Seven quantum particles joined as a network of 11 bonds: bounds from springs

Seven distinguishable particles of mass 1, except that number 6 has mass 2, move in the one-dimensional continuum at zero total momentum. They are bonded along 12, 13, 16, 23, 24, 25, 27, 36, 45, 46, 56, and H = Σpᵢ²/2mᵢ + Σ_bonds v(r), with ħ = 1. Bound the ground-state energy E for v = √r and v = r.

Bounds are rounded outwards (lower ones down, upper ones up), and the constants in their formulas in the safe direction; error margins can move even an exact value by one in its last digit. Percentages come from the printed numbers.

If the kinetic energy is at least Σap², with each p conjugate to its bond, then E is at least the sum of the lowest levels e(a) of ap² + v. The naive split divides each particle's 1/2m equally among its bonds. Any springs kr²/2 on the bonds give a split that wastes nothing: if their ground state has ⟨r²⟩ = (1/2)D on a bond, then a = kD²/2 and p = Σₗ⟨rₗ·r⟩pₗ/⟨r²⟩ (optimized Hall–Post). In the tables D, a and e are rounded down in turn, and sums count each bond of a row. For k = 1 the normal modes' z = ω² solve (z − 2)(z − 4)²(z³ − 10z² + 26z − 16) = 0, and are 0.897, 2, 2.85, 4, 4, 6.25, so Σω = ΣD ≈ 10.55.
bonds | naive a | D | a
12, 23, 24, 25 | 1/6 + 1/10 = 4/15 | 0.96195 | 0.46267
13, 45 | 1/6 + 1/6 = 1/3 | 0.99999 | 0.49999
16, 36, 46, 56 | 1/6 + 1/16 = 11/48 | 0.85438 | 0.36498
27 | 1/10 + 1/2 = 3/5 | 1.28515 | 0.82580

For v = √r, scaling gives e(a) ≥ 1.05961 a^(1/5). The best springs obey k ∝ 1/D^(3/4), solved by iteration (0.06 s) and rounded.
bond | naive e | e at k = 1 | tuned k | D | a | e
12 (×4) | 0.813 | 0.90823 | 0.89 | 1.01541 | 0.45882 | 0.90672
13 (×2) | 0.850 | 0.92244 | 0.87 | 1.04972 | 0.47933 | 0.91468
16 (×4) | 0.789 | 0.86616 | 1 | 0.87229 | 0.38044 | 0.87338
27 | 0.956 | 1.01981 | 0.64 | 1.58455 | 0.80345 | 1.01423
Summing over bonds gives E ≥ 9.064 (naive), 9.96225 (k = 1) and 9.96399 (tuned k). Parabolas α + 0.894 kr²/2 that touch v lie above it, so envelope theory gives Σα + (1/2)Σω ≤ 7.053 + 4.973 × √0.894, and E ≤ 11.756. A Gaussian with variances sD has ⟨H⟩ ≤ 1.2431/s + 9.0665 s^(1/4), so E ≤ 10.051 at s = 0.618. Write it as exp(−ρ²/4s). Any function of this hyperradius ρ sees at most −0.82874∇² + 5.9814 √ρ in 6 dimensions, the operator that reproduces those terms, so E ≤ 10.025.
Thus 9.96399 ≤ E ≤ 10.025. Relative to the best upper bound, the three splits fall short by 9.6%, 0.63% and 0.61%, and the envelope misses by 17%. Tuning the springs closes 3% of the gap left at k = 1.

For v = r, scaling gives e(a) ≥ 1.01879 a^(1/3). The best springs obey k ∝ 1/√D, solved by iteration (0.06 s) and rounded.
bond | naive e | e at k = 1 | tuned k | D | a | e
12 (×4) | 0.6557 | 0.78796 | 0.93 | 0.99463 | 0.46001 | 0.78645
13 (×2) | 0.7063 | 0.80860 | 0.92 | 1.03005 | 0.48806 | 0.80212
16 (×4) | 0.6234 | 0.72807 | 1 | 0.86532 | 0.37438 | 0.73426
27 | 0.8592 | 0.95582 | 0.77 | 1.45317 | 0.81300 | 0.95085
Summing over bonds gives E ≥ 7.3882 (naive), 8.63714 (k = 1) and 8.63793 (tuned k). Parabolas α + 1.75 kr²/2 that touch v lie above it, so envelope theory gives Σα + (1/2)Σω ≤ 3.3640 + 5.0878 × √1.75, and E ≤ 10.0946. A Gaussian with variances sD has ⟨H⟩ ≤ 1.2720/s + 8.7333 √s, so E ≤ 8.6840 at s = 0.439. Functions of its hyperradius see at most −0.84800∇² + 3.7164 ρ in 6 dimensions, so E ≤ 8.6695.
Thus 8.63793 ≤ E ≤ 8.6695. Relative to the best upper bound, the three splits fall short by 15%, 0.37% and 0.36%, and the envelope misses by 16%. Tuning the springs closes 2% of the gap left at k = 1.